Both bounds from the moments of r₁₂: masses 2 and 1 with the repulsion 1/(3r)

In the 3D continuum, two particles around a fixed centre have, in scaled units,
H = p₁²/4 + p₂²/2 − 1/r₁ − 1/r₂ + V, with V = 1/(3r₁₂).
Bound the lowest energy E.

Final and intermediate bounds are rounded outwards (lower ones down, upper ones up), with their terms rounded in the safe direction and Δ down. Gaps come from the printed bounds.

1. The bare state. Without V the ground state is φ = exp(−2r₁ − r₂), at −3/2, and the next level is 3/8 higher. That alone gives E ≥ −1.5. Convolving the two clouds gives u = r₁₂ the density −(128u/27 − 64u²/9)e^(−2u) + (128u/27 + 32u²/9)e^(−4u), so
⟨1/u⟩ = 22/27, ⟨u⟩ = 185/108, ⟨u²⟩ = 15/4, ⟨u³⟩ = 1439/144, ⟨u⁴⟩ = 1005/32, ⟨u⁵⟩ = 43705/384.

2. Lower bounds. For any f(u), write ⟨f⟩φ as fφ plus a part orthogonal to φ. A state's overlap with the first is limited by its ⟨V⟩, and with the second by its excitation energy, through Cauchy–Schwarz. So E ≥ −3/2 + Δ whenever 0 < Δ < 3/8 and ⟨f⟩²/Δ ≥ ⟨f²/V⟩ + Var f/(3/8 − Δ).
f = 1 is Bazley's choice: ⟨1/V⟩ ≤ 5.1389 allows Δ = 0.1945, so E ≥ −1.3055.
f = 1 − 0.15u: f² = 1 − 0.3u + 0.0225u², ⟨f⟩ ≥ 0.74305, ⟨f²/V⟩ ≤ 2.4385 and Var f ≤ 0.01836. As 0.74305²/0.2161 ≥ 2.4385 + 0.01836/(3/8 − 0.2161), E ≥ −1.2839.
f = 1 − 0.26u + 0.026u²: f² = 1 − 0.52u + 0.1196u² − 0.01352u³ + 0.000676u⁴, ⟨f⟩ ≥ 0.65212, ⟨f²/V⟩ ≤ 1.8314 and Var f ≤ 0.01862. As 0.65212²/0.2180 ≥ 1.8314 + 0.01862/(3/8 − 0.2180), E ≥ −1.282.

3. Upper bounds. The trial state g(u)φ lies ⟨(3/4)g′² + Vg²⟩/⟨g²⟩ above −3/2.
g = 1: E ≤ −3/2 + 0.27161 ≤ −1.2283.
g = 1 + 0.24u: g² = 1 + 0.48u + 0.0576u² and g′² = 0.0576, so E ≤ −3/2 + (0.0432 + 0.46450)/2.0382 ≤ −1.2509.
g = 1 + 0.2u + 0.01u²: g² = 1 + 0.4u + 0.06u² + 0.004u³ + 0.0001u⁴ and g′² = 0.04 + 0.008u + 0.0004u², so E ≤ −3/2 + (0.04141 + 0.44454)/1.9532 ≤ −1.2512.

Result: −1.282 ≤ E ≤ −1.2512. Relative to the trial energy's rise above step 1, 0.2488, the gaps are 21.8% (constant f), 13.1% (linear f) and 12.4% (quadratic f). A large basis gives −1.2566 (uncertified), 0.0254 above the lower bound and 0.0054 below the upper.